Bounds on ground-state correlations in the extended Hubbard model on a chain with triangles and four sites per cell at n = 1

Spin-½ electrons move on an infinite one-dimensional lattice with sites A, B, C and D in each cell. Each cell's bonds, with the far end's cell offset in brackets, are of three types:
  α: A–B, A–C, B–C
  β: A–D, B–D, C–D
  γ: D–D(1)
Coordination numbers are 3 for A, B and C, and 5 for D.

  H = Σ_bonds [−t T_ij + V q_i q_j] + Σ_sites (U/2) q_i²,

with T_ij = Σ_σ (c†_iσ c_jσ + h.c.) and q_i = n_i − 1. Here t = 1, V = 1.5 and U = 4. There is n = 1 electron per site, and e is the ground-state energy per site. What can be proved about ⟨q(A0)²⟩ and ⟨S(A0)·S(D0)⟩, with S_i the spin at i, and about other local means, in any ground state averaged over the translations and point symmetries of H? Sites are named by position, so B1 is site B of cell 1.

Bounds and proved ranges are rounded outwards (lower ends down, upper ends up), and a tiny safety margin can shift even round values. Percentages and ratios come from the printed numbers.

Averaging also over spin rotations changes none of the means bounded here. The state's expectation values (moments) have the given density, and obey four more kinds of constraint. Minimizing and maximizing a mean over all symmetric moments that do so is a semidefinite program, whose dual certifies the range.

Positivity: ⟨O†O⟩ ≥ 0 for every O on one bond, and for all linear combinations of the following. Operators are taken from windows: those of radius 0 to 2, counted in bonds, around the site D0 hold 1, 6 and 14 sites. The largest supplies c_i; b_i. That of radius 1 supplies S_i; {n_i, n_i²}; c_i c_i; c†_i c_j; c_i c_j; q_i c_j; S_i c_j; c†_i c_j c_j; S_i S_j; S_i c_l; q_i c_l; S_i b_j. Here a pair i, j is a bond; l is two bonds from i; b_iσ = (2n_i,−σ − 1)c_iσ. Adjoints and all spin components are included. Positivity is also imposed for all O on the sites A0 B0 C0, A0 B0 D0, A0 D0 D1 and D0 D1 D2. These involve 611 moments and give e ≥ −0.8368.

Energy: a ground state lies below every trial state. Uncorrelated sites, filled at random so as to minimize just the on-site terms, have energy 0. A Hartree–Fock state in a doubled cell (local spins up to 0.34, hardly any net spin) gives e ≤ −0.7260. Matrix-product states of bond dimension 16, 40 and 100 give e ≤ −0.7722, −0.7809 and −0.7825. So the moments' energy is held below −0.7825.

Stationarity: ⟨[H, O]⟩ = 0 for every number-conserving O. A search among O of low degree gave 14 independent equations with no new moments, raising the bound to −0.8320. Examples follow. We write P_ij = c†_i↑ c†_i↓ c_j↓ c_j↑ + h.c., X_ij = Σ_σ (c†_iσ c_jσ + h.c.)(n_i,−σ − ½), Y_ij = Σ_σ (c†_iσ c_jσ + h.c.)(n_i,−σ − n_j,−σ)², S_ij = ½ c†_i σ c_j + h.c. (σ being the Pauli matrices) and R_kij = c†_k↑ c†_k↓ (c_i↓ c_j↑ + c_j↓ c_i↑) + h.c.
O = Σ_σ (n_i,−σ − ½) c†_iσ c_jσ − h.c., with i = B0, j = A0, gives after merging equivalent terms
  −1 + 2⟨q(A0)²⟩ − ⟨q(A0) q(B0)⟩ + 4⟨S(A0)·S(B0)⟩ + 2⟨P(A0,B0)⟩ + ⟨X(A0,B0)⟩ + 1.25⟨Y(A0,B0)⟩ + ⟨X(A0,D0)⟩ − 0.5⟨q(A0) T(B0,C0)⟩ + 2⟨S(A0)·S(B0,C0)⟩ + ⟨R(A0,B0,C0)⟩ − 0.5⟨q(A0) T(B0,D0)⟩ + 2⟨S(A0)·S(B0,D0)⟩ + ⟨R(A0,B0,D0)⟩ = 0.
From the best trial state's unrounded means these terms are about −1.0000, 0.4740, 0.0926, −0.6369, 0.1327, 0.0377, 0.7912, 0.0412, 0.0349, −0.1035, 0.0892, 0.0415, −0.0597 and 0.0650, with sum −0.0001. Without stationarity, the moments found at the lowest and highest ⟨q(A0)²⟩ make it −0.73 and 0.56.
O = Σ_σ c†_iσ c_jσ − h.c., with i = D0, j = A0, gives after merging equivalent terms
  −2⟨q(A0)⟩ + 2⟨q(D0)⟩ − 2⟨T(A0,B0)⟩ + 2⟨T(A0,D0)⟩ − 2.5⟨X(A0,D0)⟩ + 2.5⟨X(D0,A0)⟩ − 2⟨T(A0,D1)⟩ + 3⟨q(D1) T(A0,D0)⟩ = 0.
From the best trial state's unrounded means these terms are about 0.03466, 0.10400, −1.48118, 0.88156, −0.10308, 0.12655, 0.28468 and 0.15276, with sum −0.00005. Without stationarity, the moments found at the lowest and highest ⟨q(A0)²⟩ make it 0.21 and 0.13.

Stability: the state is a ground state of H − μN for some chemical potential μ, so ⟨O†[H − μN, O]⟩ ≥ 0. This is imposed for linear combinations of one-site operators from the window of radius 1. Since μ is unknown, they have to conserve N. For Hermitian O it is the sum rule ⟨[O, [H, O]]⟩ ≥ 0:
  O = q(A0) gives 2⟨T(A0,B0)⟩ + ⟨T(A0,D0)⟩ ≥ 0.

The table has the proved ranges as constraints are added, and then as some are weakened again.
constraints | ⟨q(A0)²⟩ | ⟨S(A0)·S(D0)⟩ | seconds
single bonds and energy | 0.003 to 1.000 | −0.741 to 0.241 | 0.1
positivity and energy | 0.125 to 0.374 | −0.179 to 0.057 | 6
+ stationarity | 0.186 to 0.329 | −0.168 to 0.053 | 6
+ stability | 0.186 to 0.329 | −0.168 to 0.053 | 6
all four, with the mean-field ceiling −0.7260 | 0.153 to 0.394 | −0.205 to 0.073 | 7
no energy ceiling | 0.000 to 1.000 | −0.297 to 0.250 | 7
no energy ceiling and no stability | 0.000 to 1.000 | −0.298 to 0.250 | 6
For ⟨q(A0)²⟩, stationarity narrows the range by 43%. With no ceiling it is 7.0 times as wide. For ⟨S(A0)·S(D0)⟩, stationarity narrows the range by 6.4%. With no ceiling it is 2.5 times as wide.

With all constraints, the proved ranges are these, beside uncertified values.
mean | bonds apart | proved range | best trial state | mean field
⟨q(D0)⟩ | 0 | −0.131 to 0.173 | 0.052 | 0.045
⟨q(A0)⟩ | 0 | −0.058 to 0.044 | −0.017 | −0.015
⟨q(A0)²⟩ | 0 | 0.186 to 0.329 | 0.237 | 0.272
⟨q(D0)²⟩ | 0 | 0.253 to 0.731 | 0.350 | 0.389
⟨T(A0,B0)⟩ | 1 | 0.483 to 0.874 | 0.741 | 0.726
⟨T(A0,D0)⟩ | 1 | 0.288 to 0.706 | 0.441 | 0.462
⟨T(D0,D1)⟩ | 1 | 0.523 to 1.218 | 0.949 | 0.922
⟨T(D0,D2)⟩ | 2 | −0.471 to 0.613 | 0.014 | 0.010
⟨S(A0)·S(D0)⟩ | 1 | −0.168 to 0.053 | −0.056 | −0.032
⟨S(A0)·S(B0)⟩ | 1 | −0.201 to 0.030 | −0.159 | −0.096
⟨S(D0)·S(D1)⟩ | 1 | −0.318 to 0.026 | −0.189 | −0.136
⟨q(A0) q(D0)⟩ | 1 | −0.194 to −0.006 | −0.037 | −0.042
⟨q(D0) q(D1)⟩ | 1 | −0.607 to −0.037 | −0.117 | −0.104
⟨q(A0) q(B0)⟩ | 1 | −0.131 to −0.031 | −0.093 | −0.106
⟨q(D0) q(D2)⟩ | 2 | −0.235 to 0.610 | 0.019 | −0.002
⟨P(A0,B0)⟩ | 1 | 0.023 to 0.113 | 0.066 | 0.078

The sign of the spin correlation is left open for ⟨S(A0)·S(D0)⟩, ⟨S(A0)·S(B0)⟩ and ⟨S(D0)·S(D1)⟩. The ranges exclude none of the mean-field values. The energy itself is known to 6.3% of the 0.7825 gained over the uncorrelated sites: −0.8320 ≤ e ≤ −0.7825.